Testing a 2-RDM bound against second-order perturbation theory: 8 electrons in 8 orbitals of vinyl chloride with its H4–C1–C2–Cl dihedral at 150°

Vinyl chloride (C₂H₃Cl, SMILES C=CCl, with its heavy atoms numbered from the left), turned about its C1–C2 bond so that the dihedral H4–C1–C2–Cl is 150° (from 180°). Bond lengths in Å: C1–C2 1.32; C2–Cl 1.72; C1–H5 1.08. We keep 8 electrons in 8 localized RHF/6-31G orbitals, and freeze the other 24. Filled in the mean field: 1 = σ(C1–C2), 2 = σ(C2–Cl), 3 = σ(C1–H5), 4 = π(C1–C2). Empty: 5 = π*(C1–C2), 6 = σ*(C2–Cl), 7 = σ*(C1–H5), 8 = σ*(C1–C2).

H = Σ h_pq E_pq + ½ Σ (pq|rs)(E_pq E_rs − δ_qr E_ps), where E_pq = a_p†a_q + b_p†b_q, and a and b annihilate up and down electrons. Our bounds are for this finite model, defined by these rounded integrals, with h_pq = h_qp, (pq|rs) = (qp|rs) = (rs|pq) and all others zero. Repulsion integrals under 15 were replaced by their mean field. All energies are in millihartree.
h11 = −4248, h22 = −3351, h33 = −3399, h44 = −3260, h55 = −3071, h66 = −2665, h77 = −2501, h88 = −2919, h12 = −129, h13 = −140, h16 = −45, h17 = −52, h18 = −25, h23 = −31, h24 = −36, h26 = −469, h27 = 15, h28 = 88, h34 = 26, h36 = 29, h37 = −386, h38 = −140, h45 = −10, h56 = −37, h57 = −49, h58 = −5, h67 = −85, h68 = 84, h78 = −50
(11|11) = 764, (11|22) = 380, (11|33) = 413, (11|44) = 519, (11|55) = 518, (11|66) = 426, (11|77) = 420, (11|88) = 682, (22|22) = 618, (22|33) = 235, (22|44) = 345, (22|55) = 361, (22|66) = 549, (22|77) = 231, (22|88) = 380, (33|33) = 691, (33|44) = 372, (33|55) = 398, (33|66) = 244, (33|77) = 644, (33|88) = 429, (44|44) = 457, (44|55) = 465, (44|66) = 368, (44|77) = 367, (44|88) = 500, (55|55) = 495, (55|66) = 389, (55|77) = 393, (55|88) = 522, (66|66) = 547, (66|77) = 242, (66|88) = 427, (77|77) = 650, (77|88) = 435, (88|88) = 662
(13|13) = 16, (14|14) = 65, (15|15) = 26, (16|16) = 24, (17|17) = 19, (18|18) = 143, (26|26) = 138, (34|34) = 19, (35|35) = 26, (37|37) = 159, (38|38) = 22, (45|45) = 140, (48|48) = 28, (56|56) = 19, (57|57) = 18, (58|58) = 41, (68|68) = 26, (78|78) = 23
(11|16) = −18, (11|26) = 118, (11|28) = −25, (11|37) = 103, (11|38) = 33, (22|12) = 21, (22|16) = 31, (22|18) = −73, (22|27) = −15, (22|37) = 23, (22|38) = 20, (22|45) = −96, (33|13) = 23, (33|17) = 26, (33|18) = 85, (33|26) = 36, (33|28) = −19, (33|36) = −29, (33|45) = 111, (33|68) = −17, (44|26) = 88, (44|37) = 74, (44|38) = 17, (55|26) = 94, (55|37) = 87, (66|12) = 17, (66|16) = 21, (66|18) = −90, (66|26) = 55, (66|37) = 31, (66|38) = 23, (66|45) = −104, (77|13) = 16, (77|17) = 19, (77|18) = 90, (77|26) = 37, (77|28) = −19, (77|36) = −25, (77|45) = 107, (88|16) = −15, (88|26) = 118, (88|28) = −18, (88|37) = 109, (88|38) = 22, (88|67) = −15
(12|16) = 16, (13|17) = 15, (14|35) = 18, (14|58) = 47, (15|48) = 26, (16|68) = −20, (17|78) = 18, (18|26) = −40, (18|37) = 37, (18|45) = 108, (25|56) = 15, (26|45) = −41, (28|68) = 17, (34|35) = 21, (34|57) = 15, (35|47) = 15, (35|57) = 19, (37|45) = 36, (38|78) = 18, (46|56) = −15

To see why a bound on the energy E of the lowest singlet is loose, we weaken the correlation. Let F = Σ ε_p n_p, where ε is the diagonal of the Fock matrix, and replace H by F + λ(H − F). Does the bound get the energy right to second order in λ, and which conditions make it do so? The variational 2-RDM (two-electron reduced density matrix) lower bound, or bootstrap, is a semidefinite program. Its unknowns are the one- and two-body moments (expectation values), and it minimizes ⟨H⟩ under conditions that the true state meets. The moments that it finds, the minimizer, need not be those of any state. They can be taken real, and averaged over spin rotations. We start with the sum rules ⟨N⟩ = 8, ⟨E_pq N⟩ = 8⟨E_pq⟩ and ⟨S²⟩ = 0, and with ⟨O†O⟩ ≥ 0 for every O that removes two electrons (the P condition), adds two (Q) or moves one (G). At each step we try further conditions, shortlist them by their results, and from that list keep the cheapest that gains at least three quarters as much as the best, as λ → 0 when we aim at weak coupling and otherwise at λ = 1. But if we aim at weak coupling and some get the second order right, we keep the cheapest of those.

For orbital 1, say, α1 = a1†a1, β1 = b1†b1, α1′ = 1 − α1, n1 = E11, m1 = 2 − n1, S1 is its spin, and z1, s1 and d1 project on zero, single and double occupation. A configuration lists the number of electrons in each orbital. The upper bound comes from a trial state, here the lowest singlet eigenvector, at −17216.649. Its main configurations, with their weights rounded down, are 22220000 93.5%, 22202000 3.2%, 22020020 0.73%, 12211001 0.71%, 20220200 0.69%, 02220002 0.22%. Numbers are computed in floating point unless they are called proved. Proved bounds are rounded outwards. Unproved energies and gains can be off by 1 in their last digit, as we round them so that they add up. Working uses the printed numbers, an expectation value given without working uses the unrounded moments, and a 0 may be a small number rounded.

The ε_p = h_pp + Σ_i [2(pp|ii) − (pi|pi)], summed over filled i, are −941, −813, −703, −415, 221, 347, 645 and 870. The mean-field determinant has ⟨H⟩ = −17130.
Second-order perturbation theory lowers the energy by λ² times the sum over excitations of a squared matrix element divided by the rise in F. That is 4(26² − 26·108 + 108²)/2447 ≈ 15.58 for 14→58, 140²/1272 ≈ 15.41 for 44→55, 159²/2696 ≈ 9.38 for 33→77, 138²/2320 ≈ 8.21 for 22→66, 143²/3622 ≈ 5.65 for 11→88, 4·41²/1796 ≈ 3.74 for 24→56, 4·40²/2971 ≈ 2.15 for 12→68, 4(15² − 15·36 + 36²)/1984 ≈ 1.98 for 34→57 and 3.20 for the rest, which add up to 65.30.

At λ = 1, ½ and ¼, the lowest singlet's energy less the determinant's, divided by λ², is −86.649, −73.380 and −68.932. The gaps that P, Q and G leave, divided by λ², are 7.761, 4.201 and 3.220. Their limit as λ → 0 comes from another semidefinite program, for the first- and second-order changes in the moments, and is 2.579. It isn't zero, so P, Q and G get even the second-order energy wrong.

Step 1. We aim at weak coupling, and look at λ = ¼, with the lowest eigenvector there as the trial state. We show a few of the moments, rounded, in units of 10⁻⁶. We mostly pick ones that differ a lot from the trial state's, or that a test below depends on.
moment | meaning | trial state | minimizer
d6 | σ*(C2–Cl) doubly occupied | 263 | 293
z3 | σ(C1–H5) empty | 273 | 344
m3n6 | holes in σ(C1–H5) times electrons in σ*(C2–Cl) | 1 | 485
n6n7 | electrons in σ*(C2–Cl) times electrons in σ*(C1–H5) | 1 | 478
S2·S6 | spin correlation of σ(C2–Cl) and σ*(C2–Cl) | −128 | −121
S3·S4 | spin correlation of σ(C1–H5) and π(C1–C2) | −32 | −86
E51E84 | electrons from σ(C1–C2) to π*(C1–C2) and from π(C1–C2) to σ*(C1–C2) | 10291 | 5048
Against the trial state, the minimizer changes the terms of H that move no electrons by +0.222. Among the others, it saves most on moving two electrons from σ(C1–C2) and π(C1–C2) to π*(C1–C2) and σ*(C1–C2) (−0.117), then two electrons from σ(C1–H5) and π(C1–C2) to π*(C1–C2) and σ*(C1–H5) (−0.076), then a pair from σ(C1–H5) to σ*(C1–H5) (−0.074).
With K = n5 + n6 + n7 + n8 electrons excited, ⟨K(K − 1)⟩/⟨K⟩ would be 1 for double excitations alone. It is 1.00 in the trial state and 2.08 in the minimizer, whose excitations come in larger bunches.

To leading order, a double excitation's probability is the square of its amplitude, the moment that moves two electrons from given filled to given empty spin orbitals. So the sum of those squares, divided by half the number of excited electrons, should be at most 1 to that order. It is 0.999 in the trial state and 1.101 in the minimizer, which gets more amplitude than it pays for in excited electrons.

To find the numbered tests, we scan thousands of simple inequalities at the minimizer, and pick a few that it breaks, favouring short ones with a large estimated gain.

(1) The spin of σ(C1–H5) can't pair fully with π(C1–C2) and σ*(C1–C2) at once. They have spin j ≤ 1, and its product with a spin ½ is at least −(j + 1)/2. So S3·(S4 + S8) ≥ −s3.
⟨s3 + S3·S4 + S3·S8⟩ = 28 + (−86) + (−47) = −105, which is impossible. The trial state gives 68.

(2) X = α2′ + β6 − α6 takes integer values, so X(X − 1) ≥ 0.
⟨½X(X − 1)⟩ = ⟨α6 − α2′α6 + α2′β6 − α6β6⟩ = 360 − 357 + 277 − 293 = −13, which is impossible. The trial state gives 0.2.

Erdahl's T1 condition is ⟨O†O + OO†⟩ ≥ 0 for any sum O of products of three annihilators. The three-body terms cancel. T2 is like T1, but for products of a creator followed by two annihilators. T2′ extends T2 by letting each of its two squares add its own single annihilators, on any of the same orbitals, to O. Braces limit O to some orbitals. Three sets in braces give the orbitals for each of O's three factors. Doublet or quartet limits O to that spin. We can ask that a few orbitals have a positive reduced density matrix, with only the electron numbers and spins that the other orbitals can complete. Its higher moments are new unknowns, shared with any other condition on those orbitals.
A condition's cost is its number of Lagrange multipliers: one for an equation or inequality, and r(r + 1)/2 for each spin block with r rows, which makes 6304 for P, Q and G.
Several candidates are chosen in advance, with each factor on all the filled or all the empty orbitals. They include two blocks of T2′ that we already expect, together, to get the second order right. To search for good orbitals for another condition, we estimate the gains of many choices at the λ that we look at, solve with up to three of the most promising, and list the best at that λ. Other candidates may just take the orbitals of a numbered test. In all we solve with 17 conditions, and list 13.
condition | cost | gap/λ² at 1 | at ½ | at ¼ | as λ → 0
(2) alone | 1 | 7.761 | 4.121 | 3.097 | 2.424
density matrix of {3,4,8} | 105 | 7.523 | 4.021 | 3.097 | 2.522
density matrix of {3,4,5,7} | 945 | 5.582 | 2.259 | 1.497 | 1.073
quartet T1 | 1596 | 6.995 | 3.890 | 3.076 | 2.539
T2 on {1,3,5,7,8}†{3,7}{3,4,5,7} | 2155 | 5.740 | 2.417 | 1.688 | 1.313
T1 on {1,2,3,4}{5,6,7,8}{5,6,7,8} | 2380 | 5.787 | 2.481 | 1.762 | 1.424
T2 on {1,2,3,4}†{5,6,7,8}{5,6,7,8} | 2380 | 7.761 | 4.201 | 3.220 | 2.579
T2′ on {1,2,3,4}†{5,6,7,8}{5,6,7,8} | 3540 | 5.731 | 1.950 | 1.062 | 0.546
T2′ on {5,6,7,8}†{1,2,3,4}{1,2,3,4} | 3540 | 5.357 | 2.015 | 1.180 | 0.654
quartet T2 on {1,3,4,5,7,8} | 4095 | 3.746 | 1.142 | 0.599 | 0.328
T2′ on {1,3,4,7,8}†{3,5}{1,4,5,7} | 4458 | 5.734 | 2.384 | 1.612 | 1.191
T2′ on {1,2,3,4}†{5,6,7,8}{5,6,7,8} plus T2′ on {5,6,7,8}†{1,2,3,4}{1,2,3,4} | 7080 | 4.542 | 1.337 | 0.535 | 0.000
T2 on {5,6,7,8}†{1,2,3,4}{5,6,7,8} | 10336 | 5.221 | 2.447 | 1.827 | 1.498
The cheapest that gets the second order right, to these digits, is T2′ on {1,2,3,4}†{5,6,7,8}{5,6,7,8} plus T2′ on {5,6,7,8}†{1,2,3,4}{1,2,3,4}. We keep T2′ on {1,2,3,4}†{5,6,7,8}{5,6,7,8} plus T2′ on {5,6,7,8}†{1,2,3,4}{1,2,3,4}.

Step 2. We aim at full strength, and look at λ = 1. The unit is now 10⁻⁴.
moment | meaning | trial state | minimizer
m2m4 | holes in σ(C2–Cl) times holes in π(C1–C2) | 32 | 184
m3n5 | holes in σ(C1–H5) times electrons in π*(C1–C2) | 46 | 245
n5n6 | electrons in π*(C1–C2) times electrons in σ*(C2–Cl) | 34 | 221
S1·S5 | spin correlation of σ(C1–C2) and π*(C1–C2) | 18 | 30
E54² | a pair from π(C1–C2) to π*(C1–C2) | −3593 | −3713
Against the trial state, the minimizer changes the terms of H that move no electrons by +9.03. Among the others, it saves most on moving a pair from π(C1–C2) to π*(C1–C2) (−1.68), then a pair from σ(C1–C2) to σ*(C1–C2) (−1.29), then a pair from σ(C1–H5) to σ*(C1–H5) (−1.20).
⟨K(K − 1)⟩/⟨K⟩ is 2.15, against 1.08 in the trial state.

(3) This tests the amplitude for moving two electrons from σ(C2–Cl) and π*(C1–C2) to π(C1–C2) and σ*(C2–Cl) with the T2 operators u = b5†a2b6, v = a4†a2a6 and w = b4†a2b2, writing (u,v) for ⟨u†v + vu†⟩.
(u,u) = ⟨α2β5′β6 + α2′β5β6′⟩ = ⟨β6 + α2′β5 − α2′β6 − β5β6⟩ = 102 + 45 − 83 − 59 = 5
(v,v) = ⟨α2α4′α6 + α2′α4α6′⟩ = ⟨α2′ − α2′α4′ − α2′α6 + α4′α6⟩ = 97 − 49 − 95 + 55 = 8
(w,w) = ⟨α2β2β4′ + α2′β2′β4⟩ = ⟨β4′ + α2′β2′ − α2′β4′ − β2′β4′⟩ = 436 + 81 − 44 − 49 = 424
(u,v) = ⟨a6†b5†b6a4⟩ = 15
(u,w) = ⟨b4†b6†b5b2⟩ = 73
(v,w) = ⟨a6†b4†b2a4⟩ = 6
For O = 6u − 4v − w, (O,O) = 36(5) + 16(8) + 424 − 48(15) − 12(73) + 8(6) = −816, which is impossible. The trial state gives 304.

(4) The spin of π*(C1–C2) can couple to σ(C1–C2) only while that holds one electron, and S1·S5 is −¾ in a singlet and ¼ in a triplet. So S1·S5 ≤ ¼ s1.
⟨¼ s1 − S1·S5⟩ = ¼(72) − 30 = −12, which is impossible. The trial state gives 3.7. Mixing in 12/15.7 ≈ 76% of the trial state would repair it, so alone it can close at most that much of the gap.

We solve with 9 conditions, and list 7.
condition | cost | gap/λ² at 1 | at ½ | at ¼ | as λ → 0
(4) alone | 1 | 4.508 | 1.337 | 0.535 | 0.000
T2 on {4,5}†{2}{2,6} | 24 | 4.472 | 1.314 | 0.525 | 0.000
density matrices of {1,3,7,8} and {3,4,5,7} | 1890 | 3.080 | 0.707 | 0.249 | 0.000
T1 on {1,2,3,4}{1,2,3,4}{5,6,7,8} | 2380 | 3.659 | 0.877 | 0.320 | 0.000
quartet T2 on {1,2,3,4,5,7,8}†{1,4,5,7,8}{3,4,5,7,8} | 5565 | 2.639 | 0.575 | 0.197 | 0.000
T1 on {3,5,7}{1,2,3,4,5}{1,2,4,5,6,7,8} | 7501 | 2.445 | 0.563 | 0.201 | 0.000
T2 on {5,6,7,8}†{1,2,3,4}{5,6,7,8} | 10336 | 3.609 | 0.931 | 0.354 | 0.000
We keep quartet T2 on {1,2,3,4,5,7,8}†{1,4,5,7,8}{3,4,5,7,8}.

Step 3. We aim at full strength, and look at λ = 1.
moment | meaning | trial state | minimizer
m2n5 | holes in σ(C2–Cl) times electrons in π*(C1–C2) | 34 | 239
m4n6 | holes in π(C1–C2) times electrons in σ*(C2–Cl) | 37 | 255
n5n6 | electrons in π*(C1–C2) times electrons in σ*(C2–Cl) | 34 | 247
E62E54 | electrons from σ(C2–Cl) to σ*(C2–Cl) and from π(C1–C2) to π*(C1–C2) | 775 | 887
E81E54 | electrons from σ(C1–C2) to σ*(C1–C2) and from π(C1–C2) to π*(C1–C2) | −1501 | −1562
Against the trial state, the minimizer changes the terms of H that move no electrons by +5.80. Among the others, it saves most on moving two electrons from σ(C1–C2) and π(C1–C2) to π*(C1–C2) and σ*(C1–C2) (−1.37), then two electrons from σ(C2–Cl) and π(C1–C2) to π*(C1–C2) and σ*(C2–Cl) (−0.92), then a pair from π(C1–C2) to π*(C1–C2) (−0.83).
⟨K(K − 1)⟩/⟨K⟩ is 1.92, against 1.08 in the trial state.

(5) This tests the amplitude for moving two electrons from σ(C2–Cl) and π*(C1–C2) to π(C1–C2) and σ*(C2–Cl) with the T1 operators u = a2a5b6, v = a2b4a6 and w = a4a6b6.
(u,u) = ⟨α2α5β6 + α2′α5′β6′⟩ = ⟨α2′ − α2′α5 − α2′β6 + α5β6⟩ = 96 − 63 − 83 + 60 = 10
(v,v) = ⟨α2β4α6 + α2′β4′α6′⟩ = ⟨α6 + α2′β4′ − α2′α6 − β4′α6⟩ = 102 + 57 − 95 − 61 = 3
(w,w) = ⟨α4α6β6 + α4′α6′β6′⟩ = ⟨α4′ − α4′α6 − α4′β6 + α6β6⟩ = 425 − 67 − 61 + 85 = 382
(u,v) = ⟨−a5†b6†b4a6⟩ = −13
(u,w) = ⟨a4†a6†a5a2⟩ = 72
(v,w) = ⟨−a4†b6†b4a2⟩ = −9
For O = 5u + 4v − w, (O,O) = 25(10) + 16(3) + 382 + 40(−13) − 10(72) − 8(−9) = −488, which is impossible. The trial state gives 200.

We solve with 6 conditions, and list 5.
condition | cost | gap/λ² at 1 | at ½ | at ¼ | as λ → 0
T1 on {2,4,5,6} | 220 | 2.431 | 0.526 | 0.179 | 0.000
T1 on {1,2,3,4}{5,6,7,8}{5,6,7,8} | 2380 | 2.449 | 0.487 | 0.162 | 0.000
T1 on {1,2,3,4,5,6,8} | 6958 | 1.684 | 0.354 | 0.116 | 0.000
T1 on {1,2,3,4}{1,2,3,5,6}{2,3,4,5,6,7,8} | 9691 | 1.698 | 0.354 | 0.117 | 0.000
quartet T2 on {2,4,5,6,7}†{1,3,4,5,6,7,8}{2,3,4,5,6,7,8} | 9870 | 2.096 | 0.418 | 0.131 | 0.000
We keep T1 on {1,2,3,4,5,6,8}.

Step 4. We aim at full strength, and look at λ = 1.
moment | meaning | trial state | minimizer
m2m3 | holes in σ(C2–Cl) times holes in σ(C1–H5) | 3 | 120
m3n6 | holes in σ(C1–H5) times electrons in σ*(C2–Cl) | 5 | 125
n6n7 | electrons in σ*(C2–Cl) times electrons in σ*(C1–H5) | 4 | 126
E54² | a pair from π(C1–C2) to π*(C1–C2) | −3593 | −3635
E81E54 | electrons from σ(C1–C2) to σ*(C1–C2) and from π(C1–C2) to π*(C1–C2) | −1501 | −1534
Against the trial state, the minimizer changes the terms of H that move no electrons by +3.87. Among the others, it saves most on moving two electrons from σ(C1–C2) and π(C1–C2) to π*(C1–C2) and σ*(C1–C2) (−0.81), then a pair from π(C1–C2) to π*(C1–C2) (−0.60), then two electrons from σ(C2–Cl) and π(C1–C2) to π*(C1–C2) and σ*(C2–Cl) (−0.54).
⟨K(K − 1)⟩/⟨K⟩ is 1.55, against 1.08 in the trial state.

We solve with 6 conditions, and list 5.
condition | cost | gap/λ² at 1 | at ½ | at ¼ | as λ → 0
density matrix of {1,3,7,8} | 945 | 1.527 | 0.302 | 0.098 | 0.000
T1 on {1,2,3,4}{1,2,3,4}{5,6,7,8} | 2380 | 1.663 | 0.341 | 0.111 | 0.000
T2 on {5,6,7,8}†{1,2,3,4}{5,6,7,8} | 10336 | 1.615 | 0.349 | 0.114 | 0.000
quartet T2 on {1,2,3,4,6,7,8} | 10878 | 1.587 | 0.319 | 0.100 | 0.000
all of T1 | 15792 | 1.232 | 0.262 | 0.084 | 0.000
We keep all of T1.

At λ = 1 the gap is now 1.232, and the error in the second-order energy has gone from 2.579 to 0.000. Leaving out each addition in turn would lose 0.406, 0.095, 0.000 and 0.452 at λ = 1. For comparison, P, Q and G would leave 1.954 with all of T1 at a cost of 15792, or 0.159 with all of T2′ at a cost of 164856.

For the conditions that we kept, the Lagrange multipliers write H as a constant plus terms with nonnegative expectation values (a sum-of-squares certificate, too long to print). Rounding them and the trial state, checking in exact arithmetic and rounding the result outwards proves −17217.882 ≤ E ≤ −17216.649.
Evaluating the certificate in the trial state shows where the remaining gap is, rounded so as to add up: 0.054 in P, 0.023 in Q, 0.509 in G, 0.063 in T2′ on {1,2,3,4}†{5,6,7,8}{5,6,7,8} plus T2′ on {5,6,7,8}†{1,2,3,4}{1,2,3,4}, 0.104 in quartet T2 on {1,2,3,4,5,7,8}†{1,4,5,7,8}{3,4,5,7,8} and 0.479 in all of T1. The other condition has under 0.001.